Order of two Bloch levels at X in a face-centred cubic lattice with space group Fm3̄m

A particle in the infinite continuum has H = −∇² + V, with

V = −2 C₁
C₁ = cos x cos y cos z

Lengths are in units of a/2π and energies of (2πħ/a)²/2m, for a cube of side a. Reciprocal vectors G = (h, j, l) have integer entries that are all even or all odd, and |G|² = h² + j² + l².

At Bloch vector k = (1, 0, 0), sector A is even under (x, y, z) → (x, −y, z) and (x, −z, −y), and odd under (−x, y, z). Sector B is even under (−x, y, z), (x, −z, −y) and (x, −y, z). Bound their lowest levels, E_A and E_B, and Δ = E_B − E_A.

Bounds are rounded outwards (lower ones down, upper ones up). Percentages, and bounds on Δ for this V, come from the printed numbers.

Term by term, V ≥ v = −(2×1) = −2.

Sector A has symmetrized waves of kinetic energy 1, 5, 6, …, of which seven are needed.

function | kinetic energy t | mean square
f₁ = sin x | 1 | 1/2
f₂ = sin x cos 2y + sin x cos 2z | 5 | 1/2
f₃ = sin 2x cos y cos z | 6 | 1/8
f₄ = sin 3x | 9 | 1/2
f₅ = sin x cos 2y cos 2z | 9 | 1/8
f₆ = sin 3x cos 2y + sin 3x cos 2z | 13 | 1/2
f₇ = sin 3x cos 2y cos 2z | 17 | 1/8

C₁f₁ = (1/2) f₃
Vf₁ = −f₃
C₁f₃ = (1/8) f₁ + (1/8) f₂ + (1/8) f₄ + (1/8) f₅ + (1/8) f₆ + (1/8) f₇
Vf₃ = −0.25 f₁ − 0.25 f₂ − 0.25 f₄ − 0.25 f₅ − 0.25 f₆ − 0.25 f₇

So f₁ has energy θ = 1, and squared couplings (after normalization) w₃ = 1²/4 = 0.25. Orthogonal to f₁ and f₃, H ≥ t + v ≥ 5 − 2 = 3. So E = 0.9484 is a lower bound if the Schur complement of H − E on f₁ and f₃ is nonnegative. Each other function lowers that by at most the product of its couplings over t + v − E, which leaves 1/2 × [[a, b], [b, c]], with
a = 0.0516
c = 1.2629 − 0.0625/2.0516 − 0.078125/6.0516 − 0.0625/10.0516 − 0.015625/14.0516 ≥ 1.21219
b = −0.25
As a > 0 and ac ≥ b², E_A ≥ 0.9484. From above, f₁ + u f₃ has energy (1 − 0.5 u + 1.5 u²)/(1 + 0.25 u²), and u = 0.2 gives E_A ≤ 0.9505.

Sector B starts at t = 1, 2, 5, …, of which five are needed.

function | t | mean square
g₁ = cos x | 1 | 1/2
g₂ = cos y cos z | 2 | 1/4
g₃ = cos x cos 2y + cos x cos 2z | 5 | 1/2
g₄ = cos 2x cos y cos z | 6 | 1/8
g₅ = cos x cos 2y cos 2z | 9 | 1/8

C₁g₁ = (1/2) g₂ + (1/2) g₄
Vg₁ = −g₂ − g₄
C₁g₂ = (1/4) g₁ + (1/4) g₃ + (1/4) g₅
Vg₂ = −0.5 g₁ − 0.5 g₃ − 0.5 g₅

Here θ = 1, and w₂ = 1²/2 = 0.5 and w₄ = 1²/4 = 0.25. Keeping g₁ and g₂, with E = 0.52 below 5 − 2:
a = 0.48 − 0.25/3.48 ≥ 0.408
c = 0.74 − 0.25/2.48 − 0.0625/6.48 ≥ 0.629
b = −0.5
As a > 0 and ac ≥ b², E_B ≥ 0.52. From above, g₁ + u g₂ has energy (1 − u + u²)/(1 + 0.5 u²), and u = 0.73 gives E_B ≤ 0.64.

So far −0.4305 ≤ Δ ≤ −0.3084, which already puts B lower. Now let P project on a sector's n functions of least kinetic energy, listed above or not. Ritz's upper bound ignores the rest. Schur's lower bound keeps the couplings to them, but lowers V to −2 among them. Aronszajn's lowers W = V + 2 ≥ 0 to WP(PWP)⁻¹PW, and also bounds the second level, which Temple's inequality needs.

sector | n | Ritz (upper) | Schur | Aronszajn | Temple | (upper − best lower)/splitting | time
A | 1 | 1.000 | 0.918 | 0.921 | 0.874 | 20% | 4 ms
A | 3 | 0.94989 | 0.94906 | 0.94910 | 0.94824 | 0.20% | 3 ms
A | 7 | 0.949281 | 0.949232 | 0.949233 | 0.949103 | 0.012% | 4 ms
A | 17 | 0.94923808 | 0.94923807 | 0.94923807 | 0.94923803 | 2.6×10⁻⁶% | 5 ms
B | 1 | 1.00 | −0.38 | −0.18 | −1.28 | 304% | 5 ms
B | 3 | 0.609 | 0.537 | 0.544 | 0.446 | 17% | 5 ms
B | 7 | 0.56176 | 0.56138 | 0.56139 | 0.55924 | 0.095% | 5 ms
B | 17 | 0.56142928 | 0.56142909 | 0.56142909 | 0.56142660 | 4.9×10⁻⁵% | 5 ms

Hence −0.38780899 ≤ Δ ≤ −0.38780879, and B is lower. Among all the levels at this k (uncertified), E_A is band 2 and E_B is band 1.

First-order perturbation theory gives Δ = 0, missing the splitting. Second order gives 1 − 0.25/5 ≈ 0.95000 for A, which is provably too high, by about 0.20% of |Δ|. For B it gives 1 − 0.5/1 − 0.25/5 ≈ 0.45000, which is provably too low, by about 29% of |Δ|.

With λV in place of V, the two unrounded second-order sums predict Δ ≈ −0.5 λ².

λ | predicted | certified Δ
−1 | −0.500 | [−0.388, −0.387]
0.25 | −0.0313 | [−0.0306, −0.0305]
0.5 | −0.125 | [−0.115, −0.114]
1 | −0.500 | [−0.388, −0.387]
2 | −2.00 | [−1.12, −1.11]
4 | −8.00 | [−2.64, −2.63]